Classical Heisenberg spins on the hyperoctagon lattice, with J₁ and J₂

The infinite hyperoctagon lattice has sites (1,0,−1), (0,0,0), (−1,1,0), (0,−1,1), repeated with periods (2,2,2), (2,−2,2) and (−2,2,2), with metric R² = x² + y² + z². Each site has a classical unit vector S in three dimensions, and H = Σ J Sᵢ·Sⱼ, counting each pair once, with couplings labelled by symmetry class.

class | R² | example | pairs per site
1 | 2 | (0,0,0) to (−1,1,0) | 3/2
2 | 6 | (2,1,−1) to (0,0,0) | 3

Bound the ground-state energy per site, E₀, for (J₁, J₂) = (−8, 1), (4, 1), (12, 1) and (1, 1).

Upper bounds given as decimals are rounded up. Gaps come from the printed bounds.

The Luttinger–Tisza method relaxes |S| = 1 on every site to ⟨|S|²⟩ = 1 on average. The energy is then a quadratic form in Fourier modes, so E₀ ≥ min λ(k), where λ is the lowest eigenvalue of Λ = ½ Σ J e^(ik·r), summed over the separations r from one sublattice to another. Here k·r = ux + vy + wz, and the sublattices are those of (0,0,0), (0,−1,1), (1,0,−1) and (−1,1,0). The nonzero upper entries are
Λ₁₂ = (1/2)J₁ e^(i(−v+w)) + (1/2)J₂(e^(i(2u+v−w)) + e^(i(−2u+v−w)))
Λ₁₃ = (1/2)J₁ e^(i(u−w)) + (1/2)J₂(e^(i(−u+2v+w)) + e^(i(−u−2v+w)))
Λ₁₄ = (1/2)J₁ e^(i(−u+v)) + (1/2)J₂(e^(i(u−v+2w)) + e^(i(u−v−2w)))
Λ₂₃ = (1/2)J₁ e^(i(−u−v)) + (1/2)J₂(e^(i(u+v+2w)) + e^(i(u+v−2w)))
Λ₂₄ = (1/2)J₁ e^(i(u+w)) + (1/2)J₂(e^(i(−u+2v−w)) + e^(i(−u−2v−w)))
Λ₃₄ = (1/2)J₁ e^(i(−v−w)) + (1/2)J₂(e^(i(2u+v+w)) + e^(i(−2u+v+w)))

Symmetric points of the zone, with some exact eigenvalues, are:
k₁ = (0°, 0°, 0°): (−J₁ − 2J₂)/2 (×3), (3J₁ + 6J₂)/2
k₂ = (90°, 0°, 0°): (J₁ − 2J₂)/2 (×3), (6J₂ − 3J₁)/2
k₃ = (45°, 45°, 0°): (−J₁ − 2J₂)/2, (J₁ − 2J₂)/2, and two more
k₄ = (45°, 45°, 45°)

For (−8, 1), in terms of each class's mean C = ⟨Sᵢ·Sⱼ⟩, the energy per site is E = −12C₁ + 3C₂ ≥ −15. A squared sum of the spins a, b, c, … of a cluster is never negative, and averaging it over the cluster's symmetry images constrains these means. Brackets give the classes of its pairs.
On the triangle a (1,0,−1), b (0,0,0), c (−1,1,0) [ab, bc in class 1; ac in 2], ⟨|2b − a − c|²⟩ = 6 − 8C₁ + 2C₂, so L₁ = 3 − 4C₁ + C₂ ≥ 0. So E + 9 = 3L₁ ≥ 0.
In floating point, λ = −9, −5, −7.9443, −6.9282 at the symmetric points. The least found is −9, at k₁.
Collinear spins at azimuth k·r + φ on the site at r (one φ for each sublattice), with k = (0°, 0°, 0°), φ = (0°, 0°, 0°, 0°), all at polar angle 90° (as whenever none is given), have C = (1, 1) and E = −9. So E₀ = −9. Relative to the size of the upper bound, the gaps were 67% (bonds) and 0 (squares).

For (4, 1), E = 6C₁ + 3C₂ ≥ −9.
On the centred triangle a (1,0,−1), b (0,0,0), c (−1,1,0), d (0,−1,1) [ab, bc, bd in 1; ac, ad, cd in 2], L₂ = ⟨|a + 2b + c + d|²⟩ = 7 + 12C₁ + 6C₂ ≥ 0. So E + 7/2 = (1/2)L₂ ≥ 0.
Here λ = −3, −3, −3.4721, −3.4641 at the symmetric points. The least found is −7/2, at k = (30°, 15°, 15°).
Coplanar spins with k = (30°, 0°, 0°), φ = (0°, 180°, 90°, −90°) have C = (−2/3, 1/6) and E = −7/2. So E₀ = −7/2. The gaps were 157% (bonds) and 0 (squares). The lower bound used only ⟨|S|²⟩ = 1, so it holds for every mode. The uniform mode has eigenvalue 9, so at magnetization M, E ≥ −7/2 + (25/2)M², and a field h ≥ 25, which adds −hM, saturates the spins.

For (12, 1), E = 18C₁ + 3C₂ ≥ −21.
On the sites of L₁, ⟨|a + 2b + c|²⟩ = 6 + 8C₁ + 2C₂, so L₃ = 3 + 4C₁ + C₂ ≥ 0. So E + 15 = 3L₃ + 6(1 + C₁) ≥ 0.
Here λ = −7, −15, −12.4164, −10.3923 at the symmetric points. The least found is −15, at k₂.
Collinear spins with k = (90°, 0°, 0°), φ = (0°, 180°, 90°, −90°) have C = (−1, 1) and E = −15. So E₀ = −15. The gaps were 40% (bonds) and 0 (squares).

For (1, 1), E = (3/2)C₁ + 3C₂ ≥ −9/2.
On the sites of L₂, L₄ = ⟨|2a + b + 2c + 2d|²⟩ = 13 + 12C₁ + 24C₂ ≥ 0. So E + 13/8 = (1/8)L₄ ≥ 0.
Here λ = −3/2, −1/2, −3/2, −0.8660 at the symmetric points. The least found is −13/8, at k = (45.2°, 7°, 6.9°).
Coplanar spins with k = (14.5°, 0°, 0°), φ = (0°, 180°, −90°, 90°) have C = (−0.16641, −0.45846) and E ≤ −1.6249. So −13/8 ≤ E₀ ≤ −1.6249. The gaps were 177% (bonds) and 0.0062% (squares, at the level of rounding).